The spin of four strongly repelling electrons on a triangular prism

The six sites have one orbital each, and the nine bonds are 1–2–3, 4–5–6, 1–3, 1–4, 2–5, 3–6 and 4–6. The Hamiltonian is H = −t Σ hᵢⱼ + U Σ nᵢ↑nᵢ↓, where hᵢⱼ = Σσ (c†ᵢσ cⱼσ + h.c.) hops along a bond. Here t = −1, so energies are in units of |t|.

This finite Hubbard model holds four electrons, and E(S) is its lowest energy with total spin S. Which spin does the ground state have at large U, and from which U on can that be proved?

Each U that suffices for the proof is rounded up (after a tiny safety margin that can shift even round values), as are bounds marked ≤. Ratios come from the printed numbers.

The one-electron levels are −2 (twice), 0 (twice), 1 and 3. The fully polarized state fills the lowest four, for an energy of −4.0000 at any U. Let T be the hopping, P project on states with no doubly occupied site, and Q = 1 − P. At U = ∞ only PTP is left.

S | multiplets in P | in Q | lowest of T | lowest of PTP
0 | 30 | 75 | −8.0000 | −4.6139
1 | 45 | 60 | −6.0000 | −4.4587
2 | 15 | 0 | −4.0000 | −4.0000

The singlet wins at U = ∞, and since that state feels no repulsion, its energy E* ≈ −4.6139 is an upper bound at every U. For another spin, let γ be the height of PTP above E*, and κ the depth of T below E*, so that Q(H − E*)Q ≥ U − κ. With B = QTP, the Schur complement shows that this spin lies above E* once U > κ + ‖B(PTP − E*)⁻¹B†‖, and more crudely once U > κ + ‖B‖²/γ. For S = 1 the crude value is about 1.3861 + 13.84/0.1552. Keeping all of QHQ gives the exact U at which the spin passes E*. Each value is rounded up and verified (0.02 s in all), and covers every larger U. S = 2 has no states in Q, and stays above E*.

S | κ | γ | ‖B‖² | U that suffices: crude | with the resolvent | with all of QHQ
1 | 1.3861 | 0.1552 | 13.84 | 90.6 | 33.3 | 29.3

So the ground state is a singlet for every U ≥ 29.3. The crude test asks for 3.1 times that, and the resolvent for 1.14 times. The singlet's own energy is lower at finite U, and an upper bound found at one U holds for all smaller U. Using it in place of E* extends the proof a step at a time.

from U | E(0) ≤ | first other spin to reach it | proved down to U
29.3 | −4.9048 | 1 | 8.74
8.74 | −5.5333 | 1 | 1.81
1.81 | −7.0110 | none | 0

Together these prove S = 0 for all U ≥ 0. Uncertified values of E(S) − E*, for the spins that depend on U, are:

U | S = 0 | S = 1
1 | −2.789 | −1.097
2 | −2.316 | −0.883
5 | −1.431 | −0.507
10 | −0.816 | −0.246
20 | −0.424 | −0.065
50 | −0.171 | 0.062
100 | −0.086 | 0.108

Other electron numbers N < 6 go the same way.

N | E* | other S | κ | γ | ‖B‖² | U with the resolvent | with all of QHQ
2 | −4.0000 (S = 1) | 0 | 0.0000 | 0.6766 | 12.00 | 4.01 | 0.01
3 | −4.3905 (S = 1/2) | 3/2 | −0.3905 | 0.3905 | 0.00 | 0 | 0
5 | −3.0000 (S = 5/2) | 1/2 | 5.0000 | 0.4384 | 18.07 | 29.5 | 24.1
5 | the same | 3/2 | 3.0000 | 0.2087 | 13.00 | 26.4 | 22.5